Levels of the one-dimensional well sech²(x − 1) + sech²(x + 1), from integrals of the potential

On the whole line, H = −d²/dx² − g v(x), with v = sech²(x − 1) + sech²(x + 1). Write its levels as −κ², with κ₁ > κ₂ > …. Bound κ₁ for g = 0.08, 0.25, 0.57, 1, 2 and 5, using only integrals of v and its derivatives. Relative errors are in brackets.

Bounds are rounded outwards (lower ones down, upper ones up). Percentages come from the printed numbers.

The Faddeev–Zakharov trace identities say that Σκ = I₁ + m₀, Σκ³ = I₃ − 3m₂, Σκ⁵ = I₅ + 5m₄ and Σκ⁷ = I₇ − 7m₆. The I are the Korteweg–de Vries integrals below, and mₙ = −∫₀^∞ kⁿ ln|t(k)| dk/π, where t is the transmission amplitude. Since |t| ≤ 1, the mₙ are moments of a positive measure, and dropping them gives bounds that alternate in direction.

Here v′ = −2(tanh(x − 1) sech²(x − 1) + tanh(1 + x) sech²(1 + x)) and v″ = 2(−sech²(x − 1) + 3 sech²(x − 1) tanh²(x − 1) − sech²(1 + x) + 3 sech²(1 + x) tanh²(1 + x)). Over the whole line, and enclosed in interval arithmetic,
∫v ≈ 4.000000
∫v² ≈ 3.320229
∫v³ ≈ 3.0515726
∫v⁴ ≈ 2.909227
∫v′² ≈ 1.355562
∫vv′² ≈ 0.8799586
∫v″² ≈ 4.826676

I₁ = (1/4)∫gv ≈ 1.000000g
I₃ = (3/16)∫g²v² ≈ 0.6225429g²
I₅ = (5/32)∫(g³v³ − g²v′²/2) ≈ 0.4768082g³ − 0.1059033g²
I₇ = (35/256)∫(g⁴v⁴ − 2g³vv′² + g²v″²/5) ≈ 0.3977459g⁴ − 0.2406137g³ + 0.1319794g²

For g ≤ 0.57 there is exactly one level: I₁ > 0 requires one, a wall at x = 0 removes at most one, and a validated node count finds none on either side of it. So κ₁ lies above I₁ and I₅^(1/5) (if I₅ > 0), and below I₃^(1/3) and I₇^(1/7). Cauchy–Schwarz does better: m₂² ≤ m₀m₄ raises the lower bound, and m₄² ≤ m₂m₆ lowers the upper one. Errors are measured from the middle of the node count's interval.
- g = 0.08: the four integrals are about 0.0800000, 0.00398427, −0.000433655 and 0.000737766. So κ₁ is above 0.079 (40%), and below 0.159 (20%) and 0.357 (170%). Cauchy–Schwarz leaves 0.092 (30%) to 0.155 (17%), and node counting gives 0.1323 < κ₁ < 0.1324.
- g = 0.25: the four integrals are about 0.250000, 0.0389089, 0.000831172 and 0.00604282. So κ₁ is above 0.249 (24%) and 0.242 (26%), and below 0.339 (3.8%) and 0.482 (48%). Cauchy–Schwarz leaves 0.299 (8.5%) to 0.3340 (2.2%), and node counting gives 0.32672 < κ₁ < 0.32673.
- g = 0.57: the four integrals are about 0.570000, 0.202264, 0.0538936 and 0.0403062. So κ₁ is above 0.5699 (1.6%) and 0.557 (3.8%), and below 0.5871 (1.4%) and 0.633 (9.3%). Cauchy–Schwarz leaves 0.5764 (0.45%) to 0.5805 (0.26%), and node counting gives 0.57899 < κ₁ < 0.57900.

With any number of levels, κ₁³ ≤ I₃, κ₁⁷ ≤ I₇ and κ₁² ≥ I₅/I₃. If κ₁³ has to exceed I₃/2, then κ₁⁵ + (I₃ − κ₁³)^(5/3) ≥ I₅ is stronger.
- g = 1: the four integrals are about 1.00000, 0.622543, 0.370905 and 0.289112. So κ₁ is below 0.854 (3.2%) and 0.838 (1.3%), and above 0.771 (6.8%) and 0.812 (1.9%). As I₁ exceeds the best upper bound, there are at least two levels. Node counting gives 0.8273 < κ₁ < 0.8274, and numerically κ ≈ 0.8273 and 0.3084, whose cubes make up 96% of I₃.
- g = 2: the four integrals are about 2.00000, 2.49017, 3.39085 and 4.96694. So κ₁ is below 1.36 (8.9%) and 1.2574 (0.71%), and above 1.166 (6.6%) and 1.24774 (0.060%). As I₁ exceeds the best upper bound, there are at least two levels. Node counting gives 1.248484 < κ₁ < 1.248485, and numerically κ ≈ 1.2485 and 0.81461, whose cubes make up 99.9% of I₃.
- g = 5: the four integrals are about 5.00000, 15.5636, 56.9534 and 221.814. So κ₁ is below 2.50 (20%) and 2.164 (4.1%), and above 1.91 (8.1%). As I₁ exceeds twice the best upper bound, there are at least three levels. Node counting gives 2.0791 < κ₁ < 2.0792, and numerically κ ≈ 2.079, 1.762, 1.028 and 0.2264, whose cubes make up 99.9% of I₃.

Where the rounded working above lands on a short decimal, the bound is taken one unit further out, to allow for the digits not shown.